Bounds on the magnetization curve of the spin-1 Heisenberg antiferromagnet on a bond-depleted triangular lattice, J = (1, 1/3, 1/2)

Spins 1 sit on an infinite triangular lattice with 1/3 of its bonds removed. Its 2D cell has four sites (A, B1, B2, C), and B2(1,0) is B2 shifted by (1,0) cells. Each cell's eight bonds form three symmetry classes:
class 1, J₁ = 1: B1–B2, B1–B2(1,0) (making chains)
class 2, J₂ = 1/3: A–C, A–C(−1,0) (making chains)
class 3, J₃ = 1/2: A–B1, A–B1(−1,1), A–B2, A–B2(0,1) (making a connected net)
H = Σ J Sᵢ·Sⱼ − h Σ Sᶻᵢ counts each bond once, with ħ = 1. Bound the ground-state energy per site e at every h ≥ 0, and the field h* at which all spins become polarized.

Decimal bounds and ranges are rounded outwards (lower ends down, upper ends up), the cone's coefficient of sin²θ up and its highest h down. Gaps come from the rounded bounds.

Let c₁, c₂, c₃ be the mean of ⟨S·S⟩ over each class, and m that of ⟨Sᶻ⟩, which by site letter is m = (1/4)m(A) + (1/2)m(B) + (1/4)m(C). Then e = (1/2)c₁ + (1/6)c₂ + (1/2)c₃ − hm. A piece with total spin T has Tᶻ ≤ T, so any rising line under its levels, plotted against T, is an operator inequality in Tᶻ. Averaged over the piece's symmetry copies, it holds for these means in any state. S₁, S₂, … are a piece's spins as listed, and a sum of spins shares its letter with its quantum number.

The bond B1–B2 has levels −2, −1, 1 at T = 0, 1, 2, so c₁ ≥ max[−2, 2m(B) − 2, 4m(B) − 3].
The bond A–C likewise gives c₂ ≥ max[−2, m(A) + m(C) − 2, 2m(A) + 2m(C) − 3].
The bond A–B1 likewise gives c₃ ≥ max[−2, m(A) + m(B) − 2, 2m(A) + 2m(B) − 3].
(a) On the triangle {A, B1, B2}, T = S₁+S₂+S₃ gives S₁·S₂ + S₁·S₃ + S₂·S₃ = (1/2)T(T+1) − 3. Its lowest level for each T is −3, −2, 0, 3 at T = 0, 1, 2, 3, and Tᶻ averages to m(A) + 2m(B). So
  c₁ + 2c₃ ≥ max[−3, m(A) + 2m(B) − 3, 2m(A) + 4m(B) − 4, 3m(A) + 6m(B) − 6].
(b) On the bow tie {B1, A, B2, B2(1,0), A(1,−1)}, K = S₂+S₃, L = S₄+S₅, M = K+L and T = S₁+M give 2S₁·M + S₄·S₅ + S₂·S₃ = T(T+1) − M(M+1) + (1/2)L(L+1) + (1/2)K(K+1) − 6. Its lowest level for each T is −7, −8, −8, −8, 0, 10 at T = 0, 1, 2, 3, 4, 5, and Tᶻ averages to 2m(A) + 3m(B). So
  4c₁ + 6c₃ ≥ max[−8, 16m(A) + 24m(B) − 32, 20m(A) + 30m(B) − 40].
(c) On the two-arm star {A, C, C(−1,0)}, K = S₂+S₃ and T = S₁+K give S₁·K = (1/2)T(T+1) − (1/2)K(K+1) − 1. Its lowest level for each T is −2, −3, −1, 2 at T = 0, 1, 2, 3, and Tᶻ averages to m(A) + 2m(C). So
  2c₂ ≥ max[−3, 2m(A) + 4m(C) − 5, 3m(A) + 6m(C) − 7].

Minimizing e under these, with c₁ ≤ 1, c₂ ≤ 1, c₃ ≤ 1, |m(A)| ≤ 1, |m(B)| ≤ 1 and |m(C)| ≤ 1, gives a broken line:
h | optimal c₁, c₂, c₃ | optimal m(A), m(B), m(C) | e ≥
0 to 2/3 | −2, −3/2, 0 | 0, 0, 1/2 | −5/4 − (1/8)h
2/3 to 4/3 | −13/8, −1, −1/4 | 1/2, 3/16, 1/2 | −53/48 − (11/32)h
4/3 to 2 | −13/8, −1/2, −1/4 | 1/2, 3/16, 3/4 | −49/48 − (13/32)h
2 to 3 | −1, −1/2, −1/2 | 0, 1/2, 1 | −5/6 − (1/2)h
3 to 5 | −1, 1, 1/2 | 1, 1/2, 1 | −1/12 − (3/4)h
above 5 | 1, 1, 1 | 1, 1, 1 | 7/6 − h
As e is concave in h, and its slope is at least −1, only the corners need proof, each by a positive combination of the inequalities. For example:
  h = 0: e = (1/6)c₁ + (1/6)(2c₁ + 3c₃) + (1/6)c₂ ≥ −1/3 − 2/3 − 1/4 = −5/4
  h = 2: e = (1/4)(c₁ − 2m(B)) + (1/4)(c₁ + 2c₃ − m(A) − 2m(B)) + (1/12)(2c₂ − 3m(A) − 6m(C)) ≥ −1/2 − 3/4 − 7/12 = −11/6
  h = 5: e = (1/6)(−m(A)) + (11/12)(−m(C)) + (1/4)(c₁ − 4m(B)) + (1/6)(c₂ − 2m(A) − 2m(C)) + (1/4)(c₁ + 2c₃ − 3m(A) − 6m(B)) ≥ −1/6 − 11/12 − 3/4 − 1/2 − 3/2 = −23/6

Trial states give upper bounds. In the cone state the spins have azimuth 0° at A, 105° at B1, 255° at B2, 180° at C in every cell, and one polar angle θ. So e ≤ −0.729 sin²θ + (7/6) cos²θ − h cos θ, which is least at cos θ ≈ 0.2638 h, up to 1.
State 1 has B1 down and the rest up: c₁ = −1, c₂ = 1, c₃ = 0 and m = 1/2, so e ≤ −1/3 − (1/2)h.
State 2 has all spins up: c₁ = 1, c₂ = 1, c₃ = 1 and m = 1, so e ≤ 7/6 − h.

The pieces are added one at a time below. Gaps are relative to 0.729, the size of the trial energy at h = 0. The last column is what the inequalities allow once e is at most the trial energy, before that is rounded.
h | e ≥ from bonds | with (a) | with (b) | with (c) | e ≤ | gap | m over its saturated value
0 | −2.334 | −1.584 | −1.334 | −1.250 | −0.729 (cone) | 71% | ≤ 0.54
1 | −2.417 | −1.667 | −1.480 | −1.448 | −0.860 (cone) | 81% | ≤ 0.74
2 | −2.667 | −1.917 | −1.917 | −1.834 | −1.333 (state 1) | 69% | 0.04 to 0.84
3 | −2.917 | −2.417 | −2.417 | −2.334 | −1.915 (cone) | 57% | 0.24 to 0.96
4 | −3.500 | −3.084 | −3.084 | −3.084 | −2.833 (state 2) | 34% | 0.50 to 1.00

Above h = 5 the lower bound equals the polarized state's energy, so h* ≤ 5. The cone is lower than that state up to h = 3.791. Small tilts εu, with u = 0, −1, 1, 0 on A, B1, B2, C, do better. As Σ(uᵢ − uⱼ)² is 8, 0 and 4 by class, they change a cell's energy by ε²/2 times hΣSᵢuᵢ² − ΣJSᵢSⱼ(uᵢ − uⱼ)² = 2h − 10, which is negative for h < 5. So h* = 5 exactly.